Relaxation rate of a birth–death process with self-repressed production

A count n = 0, 1, 2, … rises by one at rate b(n) = 40/(n + 5) (self-repressed production) and falls by one at rate d(n) = n + 0.1n(n − 1) + 0.02n(n − 1)(n − 2) (decay + pairwise competition + three-body loss). Bound the generator's gap Δ, with no cut-off on n.

Bounds are rounded outwards (lower ones down, upper ones up), and the constant B in Hardy's inequality is rounded up. Percentages come from the printed bounds.

For any observable f, the differences f(n+1) − f(n) decay under a tridiagonal matrix whose row n is −d(n), a(n) = b(n) + d(n+1), −b(n+1). Constants drop out, so its lowest level is Δ. A positive trial vector with successive ratios v(n) gives Chen's Barta-type bound Δ ≥ inf κ(n), κ = a(n) − d(n)/v(n−1) − b(n+1)v(n).
With v = 1, κ = (3n⁴ + 40n³ + 217n² + 760n + 3500)/[50(n + 5)(n + 6)], and runs 7/3, 226/105, 391/175, 566/225, 667/225, 196/55, …. Its least value is at n = 1, so Δ ≥ 226/105.

From π(n+1)/π(n) = b(n)/d(n+1), the equilibrium π runs 0.0078, 0.062, 0.19, 0.29, 0.25, 0.14, 0.048, 0.011, …, with median 3. Hardy's inequality gives Δ ≥ 1/(4B), where B is the largest product of a tail's probability and the resistance Σ1/(πb) between it and the median. From the unrounded π, the largest on each side are 0.2577 × 0.9313 for n ≤ 2 and 0.1996 × 1.578 for n ≥ 5. So Δ ≥ 1/(4 × 0.315) ≥ 0.793.

To force κ ≥ x, take p(n) = b(n+1)v(n) from the pivots p(n) = a(n) − x − b(n)d(n)/p(n−1):
n | b | d | a | p at x = 2.63, rounded down | at 2.64, up
0 | 8 | 0 | 9 | 6.37 | 6.36
1 | 20/3 | 1 | 133/15 | 5.19 | 5.179
2 | 40/7 | 2.2 | 1651/175 | 4.382 | 4.367
3 | 5 | 3.72 | 10.68 | 3.805 | 3.781
4 | 40/9 | 5.68 | 569/45 | 3.379 | 3.328
5 | 4 | 8.2 | 15.4 | 3.062 | 2.905
6 | 40/11 | 11.4 | 1047/55 | 2.867 | 2.127
7 | 10/3 | 15.4 | 1774/75 | 3.118 | −3.12
8 | 40/13 | 20.32 | 9541/325 | – | –
As p(7) ≥ b(8), continue with v = 1. Then κ(8 + j) − 2.63 ≥ (6j⁴ + 272j³ + 4395j² + 29011j + 64606)/[100(j + 13)(j + 14)] ≥ 0, so Δ ≥ 2.63. The pivot −3.12 shows that a finite block has a level at or below 2.64, so Δ ≤ 2.64.

The same two tests, with x optimized:
pivots kept | tail v | Δ ≥ | Δ ≤ | width over the best upper bound | seconds
2 | 1 | 2.17 | 6.36 | 159% | 0.1
3 | 1 | 2.21 | 4.68 | 94% | 0.1
5 | 1 | 2.50 | 3.05 | 21% | 0.2
6 | 1 | 2.592 | 2.77 | 6.8% | 0.2
8 | 1 | 2.6304 | 2.6360 | 0.21% | 0.1
9 | 1 | 2.63141 | 2.63197 | 0.021% | 0.1
11 | 1 | 2.63151 | 2.63152 | <0.001% | 0.1

So 2.63151 ≤ Δ ≤ 2.63152, a width of under 0.001% of the upper bound. Hardy reaches 30% of that bound, and v = 1 reaches 82%. The test function n has ⟨b⟩/Var n ≈ 4.89/1.83, about 1.02 times that bound (uncertified).